4-state Potts model on the hcp lattice, with J₁, J₁′, J₂, J₃ and J₄

The infinite hcp lattice consists of the integer points (x, y, z) with x − y ≡ 0 mod 3 for even z and x − y ≡ 1 mod 3 for odd z, with metric R² = x² + xy + y² + 2z². Each site has one of 4 colours s, and H = Σ J δ(sᵢ, sⱼ), counting each pair once, with couplings labelled by symmetry class.

class | R² | example | pairs per site
1 | 3 | (0,0,0) to (1,1,0), Δz = 0 | 3
1′ | 3 | (0,0,0) to (1,0,1), Δz = ±1 | 3
2 | 6 | (0,0,0) to (0,2,1) | 3
3 | 8 | (0,0,0) to (0,0,2) | 1
4 | 9 | (0,0,0) to (2,1,1), Δz = ±1 | 6

Bound the ground-state energy per site, E₀, for (J₁, J₁′, J₂, J₃, J₄) = (20, 15, 4, 4, 1), (3, 2, 1, −2, −2) and (3, 1, −1, 1, −1).

With spatial averages P = ⟨δ(sᵢ, sⱼ)⟩, the energy per site is E = 3J₁P₁ + 3J₁′P₁′ + 3J₂P₂ + J₃P₃ + 6J₄P₄. An inequality that holds in every state of a small cluster can be averaged over all the cluster's symmetry images. That makes it a linear constraint on these moments in any configuration, periodic or not. Below, a, b, c, … are the values on a cluster's sites, in order, and brackets give the classes of their pairs. Each step adds a constraint that the last optimum violates, and minimizes E again. The steps were picked from a wider search, with the final certificate known.

For (20, 15, 4, 4, 1), E = 60P₁ + 45P₁′ + 12P₂ + 4P₃ + 6P₄. Term by term, E ≥ 0 at the moments (P₁, P₁′, P₂, P₃, P₄) = (0, 0, 0, 0, 0).
On the 5-site cluster a (0,0,0), b (1,1,0), c (1,0,1), d (2,1,1), e (0,2,1) [ab, cd, ce, de in class 1; ac, bc, bd, be in 1′; ae in 2; ad in 4], unit weights give ⟨Σ N²⟩ = 5 + 8P₁ + 8P₁′ + 2P₂ + 2P₄ ≥ 4+1+1+1, or L₁ = −1 + 4P₁ + 4P₁′ + P₂ + P₄ ≥ 0. Here N is the total weight of the sites of one colour, and 4 integers with a given sum have the least Σ N² when as equal as possible. It was −1 at the last optimum; now linear programming gives E ≥ 6 at (0, 0, 0, 0, 1).
On the triangular bipyramid a (1,0,−1), b (2,−1,0), c (0,0,0), d (1,1,0), e (1,0,1) [bc, bd, cd in 1; ab, ac, ad, be, ce, de in 1′; ae in 3], unit weights give ⟨Σ N²⟩ = 5 + 6P₁ + 12P₁′ + 2P₃ ≥ 4+1+1+1, or L₂ = −1 + 3P₁ + 6P₁′ + P₃ ≥ 0. It was −1; now E ≥ 19/2 at (0, 1/6, 0, 0, 1/3).
On a (0,0,0), b (1,1,0), c (−1,2,0), d (1,0,1), e (0,2,1) [ab, ac, bc, de in 1; ad, bd, be, ce in 1′; ae, cd in 2], unit weights give ⟨Σ N²⟩ = 5 + 8P₁ + 8P₁′ + 4P₂ ≥ 4+1+1+1, or L₃ = −1 + 4P₁ + 4P₁′ + 2P₂ ≥ 0. It was −1/3; now E ≥ 21/2 at (0, 1/6, 1/6, 0, 1/6).
On a (0,0,0), b (1,1,0), c (−1,2,0), d (1,0,1), e (2,1,1), f (0,2,1) [ab, ac, bc, de, df, ef in 1; ad, bd, be, bf, cf in 1′; af, cd in 2; ae, ce in 4], unit weights give ⟨Σ N²⟩ = 6 + 12P₁ + 10P₁′ + 4P₂ + 4P₄ ≥ 4+4+1+1, or L₄ = −2 + 6P₁ + 5P₁′ + 2P₂ + 2P₄ ≥ 0. It was −1/2; now E ≥ 12 at (0, 1/6, 1/6, 0, 5/12).
On the regular octahedron a (0,0,0), b (1,1,0), c (−1,2,0), d (1,0,1), e (−1,1,1), f (0,2,1) [ab, ac, bc, de, df, ef in 1; ad, ae, bd, bf, ce, cf in 1′; af, be, cd in 2], unit weights give ⟨Σ N²⟩ = 6 + 12P₁ + 12P₁′ + 6P₂ ≥ 4+4+1+1, or L₅ = −2 + 6P₁ + 6P₁′ + 3P₂ ≥ 0. It was −1/2; now E ≥ 13 at (0, 1/6, 1/3, 0, 1/4).
The certificate is E − 13 = 3L₂ + 3L₄ + 2L₅ + 21P₁ + P₃, in which no term is negative. From above, a search of periodic cells suggests colour 1 where x + y + 3z ≡ 0, 3 mod 8; colour 2 for 1, 6; colour 3 for 4, 7; otherwise colour 4 (16-site cell). Per cell 0 of 48, 8 of 48, 16 of 48, 0 of 16 and 24 of 96 pairs are alike, which matches the optimum, so E₀ = 13.
Relative to the ordering energy (a uniformly random configuration’s energy minus this one’s), 127/4 − 13 = 75/4, the gap went 69%, 37%, 19%, 13%, 5.3%, 0, and dropping one constraint reopens it to 16% (L₂), 8.0% (L₄) or 5.3% (L₅). For general couplings the multipliers are (J₁′ − 2J₂ − J₄)/2 on L₂, 3J₄ on L₄, J₂ − 2J₄ on L₅, (6J₁ − 3J₁′ − 6J₂ − 9J₄)/2 on P₁ and (2J₂ + 2J₃ + J₄ − J₁′)/2 on P₃. Varying J₃ alone, the proof holds for J₃ ≥ 3. Below 3 the structure is beaten by colour 1 where y + 2z ≡ 0 mod 4; colour 2 for 1; colour 3 for 2; otherwise colour 4 (8-site cell), with moments (0, 0, 2/3, 1, 1/3).

For (3, 2, 1, −2, −2), E = 9P₁ + 6P₁′ + 3P₂ − 2P₃ − 12P₄. With L₁ to L₅, E ≥ −12 at (0, 0, 2/3, 1, 1).
On (0,0,0), (−1,2,0), (2,1,1) [ab in 1; ac, bc in 4], weights 1, 1, −1 give ⟨Σ N²⟩ = 3 + 2P₁ − 4P₄ ≥ 1, or L₆ = 1 + P₁ − 2P₄ ≥ 0. It was −1; now E ≥ −7 at (1/3, 0, 0, 1, 2/3).
On the tetrahedron a (0,0,0), b (−2,1,0), c (1,0,1), d (0,2,1) [ab, cd in 1; ac in 1′; ad in 2; bc, bd in 4], weights 1, −1, 1, 1 give ⟨Σ N²⟩ = 4 + 2P₁′ + 2P₂ − 4P₄ ≥ 1+1, or L₇ = 1 + P₁′ + P₂ − 2P₄ ≥ 0. It was −1/3; now E ≥ −20/3 at (2/9, 0, 2/9, 1, 11/18).
The certificate is E + 20/3 = (2/3)L₅ + 5L₆ + L₇ + P₁′ + 2(1 − P₃). Take colour 1 where 4x − y ≡ 0, 7 mod 18; colour 2 for 9, 16; colour 3 for 1, 3, 10, 12; otherwise colour 4 (12-site cell). Per cell 8 of 36, 0 of 36, 8 of 36, 12 of 12 and 44 of 72 pairs are alike, which matches the optimum, so E₀ = −20/3.
Relative to the ordering energy, 1 + 20/3 = 23/3, the gap went 70%, 4.3%, 0, and dropping one constraint reopens it to 4.3% (L₅), 57% (L₆) or 4.3% (L₇). The simpler choice of colour 1 where y + 2z ≡ 0 mod 4; colour 2 for 1; colour 3 for 2; otherwise colour 4 (8-site cell) has moments (0, 0, 2/3, 1, 1/3), so the certificate's nonzero terms are L₆ = 1/3 and L₇ = 1, and it lies 5·(1/3) + 1 = 8/3 above the lower bound.

For (3, 1, −1, 1, −1), E = 9P₁ + 3P₁′ − 3P₂ + P₃ − 6P₄. With L₁ to L₇, E ≥ −11/2 at (0, 1/6, 1, 0, 1/2).
On (0,0,0), (2,1,1), (0,2,1) [bc in 1; ac in 2; ab in 4], weights −1, 1, 1 give ⟨Σ N²⟩ = 3 + 2P₁ − 2P₂ − 2P₄ ≥ 1, or L₈ = 1 + P₁ − P₂ − P₄ ≥ 0. It was −1/2; now E ≥ −4 at (0, 1/6, 1/2, 0, 1/2).
On the tetrahedron a (0,0,0), b (0,3,0), c (1,0,1), d (−1,1,1) [cd in 1; ac, ad in 1′; bc, bd in 4; ab in a further class 4′, with R² = 9], weights 1, −1, 1, 1 give ⟨Σ N²⟩ = 4 + 2P₁ + 4P₁′ − 4P₄ − 2P₄′ ≥ 1+1, or 1 + P₁ + 2P₁′ − 2P₄ − P₄′ ≥ 0. On the tetrahedron a (2,−1,0), b (0,0,0), c (3,0,0), d (0,2,1) [ab, ac in 1; bd in 2; ad, cd in 4; bc in 4′], weights 1, 1, 1, −1 give ⟨Σ N²⟩ = 4 + 4P₁ − 2P₂ − 4P₄ + 2P₄′ ≥ 1+1, or 1 + 2P₁ − P₂ − 2P₄ + P₄′ ≥ 0. Adding these two cancels P₄′ and leaves L₉ = 2 + 3P₁ + 2P₁′ − P₂ − 4P₄ ≥ 0. It was −1/6; now E ≥ −23/6 at (0, 1/6, 5/9, 0, 4/9).
On (0,0,0), (0,2,1), (0,0,2) [ab, bc in 2; ac in 3], weights 1, −1, 1 give ⟨Σ N²⟩ = 3 − 4P₂ + 2P₃ ≥ 1, or L₁₀ = 1 − 2P₂ + P₃ ≥ 0. It was −1/9; now E ≥ −15/4 at (0, 1/6, 1/2, 0, 11/24).
On the tetrahedron a (0,0,0), b (0,3,0), c (1,0,1), d (−1,1,1) [cd in 1; ac, ad in 1′; bc, bd in 4; ab in 4′], weights 1, −1, 1, 1 give ⟨Σ N²⟩ = 4 + 2P₁ + 4P₁′ − 4P₄ − 2P₄′ ≥ 1+1, or 1 + P₁ + 2P₁′ − 2P₄ − P₄′ ≥ 0. On a (0,0,0), b (1,1,0), c (−1,2,0), d (0,3,0), e (1,0,1), f (2,1,1) [ab, ac, bc, bd, cd, ef in 1; ae, be, bf in 1′; ce, df in 2; af, cf, de in 4; ad in 4′], weights 1, 1, 1, 1, −1, −1 give ⟨Σ N²⟩ = 6 + 12P₁ − 6P₁′ − 4P₂ − 6P₄ + 2P₄′ ≥ 1+1, or 2 + 6P₁ − 3P₁′ − 2P₂ − 3P₄ + P₄′ ≥ 0. Adding these two cancels P₄′ and leaves L₁₁ = 3 + 7P₁ − P₁′ − 2P₂ − 5P₄ ≥ 0. It was −11/24; now E ≥ −267/80 at (11/120, 29/240, 1/2, 0, 121/240).
On a (1,0,−1), b (2,−1,0), c (0,0,0), d (2,1,1), e (0,2,1) [bc, de in 1; ab, ac in 1′; bd, ce in 2; be, cd in 4; ad, ae in a further class 5, with R² = 11], weights 1, 1, 1, −1, −1 give ⟨Σ N²⟩ = 5 + 4P₁ + 4P₁′ − 4P₂ − 4P₄ − 4P₅ ≥ 1, or 1 + P₁ + P₁′ − P₂ − P₄ − P₅ ≥ 0. On a (1,0,−1), b (0,2,−1), c (3,0,0), d (2,2,0), e (1,0,1), f (0,2,1) [ab, cd, ef in 1; ac, bd, ce, df in 2; ae, bf in 3; ad, bc, cf, de in 4; af, be in 5], weights 1, 1, −1, −1, 1, 1 give ⟨Σ N²⟩ = 6 + 6P₁ − 8P₂ + 4P₃ − 8P₄ + 4P₅ ≥ 1+1, or 2 + 3P₁ − 4P₂ + 2P₃ − 4P₄ + 2P₅ ≥ 0. Adding these two with weights 2 and 1 cancels P₅ and leaves L₁₂ = 4 + 5P₁ + 2P₁′ − 6P₂ + 2P₃ − 6P₄ ≥ 0. It was −53/40; now E ≥ −3 at (0, 0, 2/3, 1, 1/3).
The certificate is E + 3 = (3/8)L₅ + (1/8)L₉ + (1/2)L₁₁ + (1/2)L₁₂ + (3/8)P₁. Take colour 1 where y + 2z ≡ 0 mod 4; colour 2 for 1; colour 3 for 2; otherwise colour 4 (8-site cell). Per cell 0 of 24, 0 of 24, 16 of 24, 8 of 8 and 16 of 48 pairs are alike, which matches the optimum, so E₀ = −3.
Relative to the ordering energy, 1 + 3 = 4, the gap went 63%, 25%, 21%, 19%, 8.4%, 0, and dropping one constraint reopens it to 1.8% (L₅), 0.25% (L₉), 4.2% (L₁₁) or 8.4% (L₁₂). As P₃ = 1 + (5/4)L₅ − (13/4)L₉ + 2L₁₁ + (1/2)L₁₂ − (57/4)P₁, and P₃ ≤ 1 always, any configuration within ε of E₀ has 1 − 38ε ≤ P₃ ≤ 1.

The searches whose results were kept took 0.8 s.